Moment hierarchy for the spin-1/2 Heisenberg model on the line graph of the martini lattice, J = (1, 1, 1)

Spins 1/2 sit on the infinite line graph of the martini lattice (a site on each of its bonds, with two sites joined if those bonds meet). Its 2D cell has six sites (A1 to A3, B1 to B3), and A2(1,−1) is A2 shifted by (1,−1) cells. Each cell's twelve bonds form three symmetry classes:
class 1, J₁ = 1: A1–B1, A1–B2, A2–B1, A2–B3, A3–B2, A3–B3 (making hexagons)
class 2, J₂ = 1: B1–B2, B1–B3, B2–B3 (making triangles)
class 3, J₃ = 1: A1–A2(1,−1), A1–A3(0,−1), A2–A3(−1,0) (making triangles)
H = Σ J Sᵢ·Sⱼ counts each bond once, with ħ = 1. Bound the ground-state energy per site, e.

Bounds and proved ranges are rounded outwards (lower ends down, upper ends up), and a tiny safety margin can shift even round values. Gaps and percentages come from the printed numbers.

Let c₁, c₂, c₃ be the means of ⟨S·S⟩ over each class. Then e = c₁ + 0.5 c₂ + 0.5 c₃. Adding angular momenta shows 3c₃ ≥ −3/4 on a triangle (A1, A3(0,−1), A2(1,−1)) and 2c₁ + c₂ ≥ −3/4 on a triangle (A1, B1, B2). Multiplying by 1/6 and 0.5 and summing gives e ≥ −0.5000.

Any state bounds e from above. These repeat a unit along the given cell vectors, perhaps with commuting or disjoint gates on top, so that interval arithmetic can evaluate them on the infinite lattice.
optimized unit | repeated by | e ≤
six unentangled spins | (1,0) (0,1) | −0.25 + 10⁻⁶
six spins with 12 commuting gates exp(−iθSᶻSᶻ), one a bond, in local axes | (1,0) (0,1) | −0.3765
two 12-site clusters | (2,−2) (1,1) | −0.4089
two 12-site clusters joined by three 4-site and one 3-site gate | (2,0) (0,2) | −0.4340

The matrix ⟨P†Q⟩ over any list of operators is positive semidefinite in every state. A ground state averaged over symmetries keeps its energy, so entries can be equated under translations and 6 point operations, and many vanish or coincide by spin symmetries and time reversal. Optimizing over the remaining entries, or moments, is a semidefinite program, whose dual certificate is verified in interval arithmetic. Lists are centred on A1 and B1, with 1 included, and reach is the sum of an operator's sites' distances from the centre, in bonds. For example, with A1, B1, A3(0,−1) as sites 0 to 2, the matrix's real part, summed over components, includes
P \ Q | S₀ | S₁ | S₂ | iS₀×S₁ | iS₀×S₂
S₀ | 3/4 | c₁ | c₃ | −c₁ | −c₃
S₁ | c₁ | 3/4 | ⟨S₁·S₂⟩ | c₁ | 0
S₂ | c₃ | ⟨S₁·S₂⟩ | 3/4 | 0 | c₃
iS₀×S₁ | −c₁ | c₁ | 0 | 3/8 − (1/2)c₁ | (1/2)⟨S₁·S₂⟩
iS₀×S₂ | −c₃ | 0 | c₃ | (1/2)⟨S₁·S₂⟩ | 3/8 − (1/2)c₃

rung | operators added (how many at each centre) | moments | e ≥ | relative gap to −0.4340 | uncertified c₁, c₂, c₃ | seconds
1 | Sᵢ to reach 1 (5+5) | 7 | −0.7501 | 73% | −0.38, −0.37, −0.38 | <0.1
2 | Sᵢ to reach 4 (38+36) | 78 | −0.7501 | 73% | −0.38, −0.37, −0.38 | <0.1
3 | Sᵢ·Sⱼ on bonds to reach 5 (30+25) | 178 | −0.5001 | 15% | −0.28, −0.19, −0.25 | <0.1
4 | Sᵢ×Sⱼ on bonds to reach 6 (36+30) | 421 | −0.5001 | 15% | −0.27, −0.20, −0.25 | 0.2
5 | rank-2 SᵢSⱼ on bonds to reach 5 (30+25) | 421 | −0.5001 | 15% | −0.28, −0.18, −0.25 | 0.2
6 | products of spins two steps apart to reach 3 (51+42) | 926 | −0.4867 | 12% | −0.25, −0.22, −0.24 | 0.8
7 | three-spin products to reach 3 (56+56) | 1374 | −0.4678 | 7.8% | −0.24, −0.23, −0.23 | 3
8 | Sᵢ·Sⱼ on bonds to reach 10 (104+93); Sᵢ×Sⱼ on bonds to reach 8 (62+61); rank-2 SᵢSⱼ on bonds to reach 8 (62+61); products of spins two steps apart to reach 6 (162+150); three-spin products to reach 4 (84+84) | 4422 | −0.4631 | 6.7% | −0.23, −0.23, −0.23 | 42
Rank 2 is the symmetric traceless part of the tensor product, and pairs two steps apart get all three products. Three-spin products live on connected triples, as Sᵢ(Sⱼ·Sₖ) and Sᵢ·(Sⱼ×Sₖ). The levels of a triangle require 3c₃ ≥ −0.75, but rungs 1 and 2 have −1.14 and −1.14. Rung 3 has −0.75.

Starting from rung 7's −0.4678, each group of operators is either dropped or extended by one shell, and the extensions' gains were used to choose rung 8:
operators | e ≥ if dropped | next reach (how many) | moments | e ≥ if extended
Sᵢ | −0.4700 | 5 (59+53) | 1690 | −0.4677
Sᵢ·Sⱼ on bonds | −0.4682 | 6 (36+30) | 1423 | −0.4674
Sᵢ×Sⱼ on bonds | −0.4708 | 7 (52+50) | 1697 | −0.4671
rank-2 SᵢSⱼ on bonds | −0.4678 | 6 (36+30) | 1423 | −0.4678
products of spins two steps apart | −0.4696 | 4 (84+78) | 1767 | −0.4654
three-spin products | −0.4867 | 4 (84+84) | 1946 | −0.4662
Dropping three-spin products costs most, 0.0189 or 56% of that rung's gap. Of the extensions that were run, that of products of spins two steps apart gains most, 0.0024 or 7.1% of that rung's gap. Adding Sᵢ·Sⱼ on bonds gained 0.25 at first, but only 0.0004 of that is lost by dropping them now.

Rung 8 raises the −0.5000 worked out above to −0.4631, with a separate certificate that isn't printed. So −0.4631 ≤ e ≤ −0.4340, which is 0.1840 to 0.2131 below the unentangled state's −0.25. Diagonalizing 18 sites with periods (1,1) (1,−2) gives an uncertified −0.4531. Minimizing and maximizing a mean under rung 7 and e ≤ −0.4340 bounds it too.
symmetry-averaged mean | rung 8, uncertified | best trial state | proved range
c₁ | −0.232 | −0.197 | −0.410 to −0.183
c₂ | −0.234 | −0.246 | −0.251 to 0.115
c₃ | −0.229 | −0.227 | −0.251 to −0.128
S·S on A1–B3 (2 steps) | 0.167 | not run | ≥ −0.133
S·S on A1–B3(0,−1) (2 steps) | 0.037 | not run | −0.180 to 0.228
S·S on A1–B1(0,−1) (3 steps) | −0.048 | not run | −0.228 to 0.161
S·S on A1–A2(1,0) (3 steps) | 0.025 | not run | not run
S·S on A1–B1(1,0) (4 steps) | −0.022 | not run | not run

At other values of the spin S, rung 7 and a state with commuting gates, its repeating unit and angles chosen afresh for each row, give these bounds, beside the rung's uncertified means, all divided by S²:
S | e/S² ≥ | e/S² ≤ | relative gap | c₁ | c₂ | c₃ | S·S on A1–B3
1 | −1.4901 | −1.2556 | 19% | −0.85 | −0.56 | −0.73 | 0.59
3/2 | −1.3231 | −1.1707 | 13% | −0.74 | −0.51 | −0.65 | 0.65
2 | −1.2400 | −1.1281 | 9.9% | −0.68 | −0.50 | −0.62 | 0.70
5/2 | −1.1906 | −1.1024 | 8.0% | −0.65 | −0.49 | −0.59 | 0.73
3 | −1.1580 | −1.0853 | 6.7% | −0.62 | −0.49 | −0.58 | 0.76